Relaxation rate of a kinetically constrained three-state chain

In equilibrium the sites of an infinite chain independently hold 0, 1 or 2, with probabilities 1/6, 1/2 and 1/3. Site i is redrawn at rate 1 in the surroundings 0·0, 0·1, 0·2, 1·1, 2·1, 2·2 (the dot is site i), and is frozen otherwise. Bound the generator's gap Δ.

All bounds are rounded outwards (lower ones down, upper ones up). The percentage width comes from the printed bounds, as does the percentage after “at least”, which is rounded down.

Minus the generator is H = Σhᵢ, where hᵢ = g(1 − average over site i), and the rate g depends on the context, which is written with a dot for that site. A site with 1 on its right is always mobile, so that string can spread to free any site, and only constants are invariant.

On 2 free sites (in parentheses) between fixed ones, the slowest blocks of H are
0(00,01,02,10,11,12,20,21,22)0: [[10,−3,−2,−3,0,0,−2,0,0], [−1,8,−2,0,−3,0,0,−2,0], [−1,−3,9,0,0,−3,0,0,−2], [−1,0,0,3,0,0,−2,0,0], [0,−1,0,0,3,0,0,−2,0], [0,0,−1,0,0,3,0,0,−2], [−1,0,0,−3,0,0,4,0,0], [0,−1,0,0,−3,0,0,4,0], [0,0,−1,0,0,−3,0,0,4]]/6, characteristic polynomial x(x − 1)⁴(6x² − 12x + 1)², eigenvalues 0, (6 − √30)/6 (×2), 1 (×4), (6 + √30)/6 (×2)
2(00,01,02,11,12,21,22)0: [[5,−3,−2,0,0,0,0], [−1,8,−2,−3,0,−2,0], [−1,−3,9,0,−3,0,−2], [0,−1,0,3,0,−2,0], [0,0,−1,0,3,0,−2], [0,−1,0,−3,0,4,0], [0,0,−1,0,−3,0,4]]/6, characteristic polynomial x(x − 1)²(36x² − 72x + 31)(6x² − 12x + 1), eigenvalues 0, (6 − √30)/6, (6 − √5)/6, 1 (×2), (6 + √5)/6, …

Upper bounds. A test function Σₓe^(ikx)uₓ gives Δ ≤ f/S, its Dirichlet form over its variance, per site. Below, [w] is 1 where the string w occurs and 0 elsewhere. For u = [10] at k = π, f sums probability × rate × |change|² over one direction of each move that contributes: 0(1→0)0 1/72 × 1/6 × 1; 0(2→1)0 1/108 × 1/2 × 1; 1(1→0)1 1/8 × 1/6 × 1; 1(2→0)1 1/12 × 1/6 × 1. S is the Fourier sum of the covariances at all distances. The best few distinct bounds from each length of string, with k the best multiple of π/2 or π/3 for each u:
u | mean | covariance at distance 0, 1, … | k | S | f | Δ ≤
[0] | 1/6 | 5/36 | 0 | 5/36 | 125/1296 | 25/36
[10] | 1/12 | 11/144, −1/144 | π | 13/144 | 1/24 | 6/13
[12] | 1/6 | 5/36, −1/36 | π | 7/36 | 7/72 | 1/2
[102] | 1/36 | 35/1296, −1/1296, −1/1296 | π | 35/1296 | 25/1296 | 5/7
[112] | 1/12 | 11/144, −1/144, −1/144 | π | 11/144 | 1/18 | 8/11
Optimizing u on 1, 2, 3, 4, 5 sites (2, 6, 18, 54, 162 parameters, 0.2 s) gives Δ ≤ 25/36, 0.293, 0.187, 0.1788, 0.1781 at k = 0, π, π, π, π.

Lower bounds. Let εₘ be the least nonzero level of m consecutive terms with the worst fixed boundary. Terms more than 1 apart commute, so their products are ≥ 0, and ‖h‖ ≤ 1. Squaring the block and adding its translates, as Knabe did, then gives Δ ≥ (mεₘ − 1)/(m − 1), which no length below makes positive. More flexibly, a semidefinite program makes Σᵢⱼhᵢhⱼ/(m − |i − j|) − γΣhᵢ/m + Y⊗1 − 1⊗Y ≥ 0 on the block, where Y acts on the excited states of m − 1 terms, within each class of strings that they connect. Over all translates Y cancels and only distant products are missing, so H² ≥ γH and Δ ≥ γ.
m | largest matrix | εₘ ≥ | that boundary | unknowns in Y | γ | seconds
2 | 9 | 0.0871 | 0…0 | 18 | fails (≈ −0.75) | 0.04
3 | 27 | 0.0135 | 2…0 | 260 | fails (≈ −0.011) | 0.1
4 | 81 | 0.0133 | 2…0 | 3084 | 0.1728 | 8
5 | 243 | 0.0133 | 1…0 | – | not run | 0.2

What mattered at m = 4. Each version of that inequality is limited by a worst block state (uncertified), whose products at distance 0, 1, … add up to about the best γ, in units of its energy. With Y = 0 it has 1, 13, 52, 34% of its energy on successive terms, whereas Y forces equal shares.
version | % of its energy in the leading contexts | products by distance | γ
Y = 0 | 0·0: 82, 0·2: 5, 1·1: 5, 0·1: 5, the rest: 3 | 1.000, −1.354, 0.066, 0.002 | none
no products beyond distance 1 | 1·1: 46, 2·2: 17, 2·1: 15, 0·2: 9, the rest: 13 | 1.000, −1.018 | none
full | 1·1: 46, 0·1: 15, 2·2: 14, 2·1: 12, the rest: 13 | 1.000, −0.947, 0.100, 0.019 | 0.1728

So 0.1728 ≤ Δ ≤ 0.1781, a width of 3.0% of the upper bound. The level ε₅ ≤ 0.0134, with <1, 2, 15, 50, 33% of its energy on successive terms, lies at least 92% below Δ: the ends put it inside the bulk gap.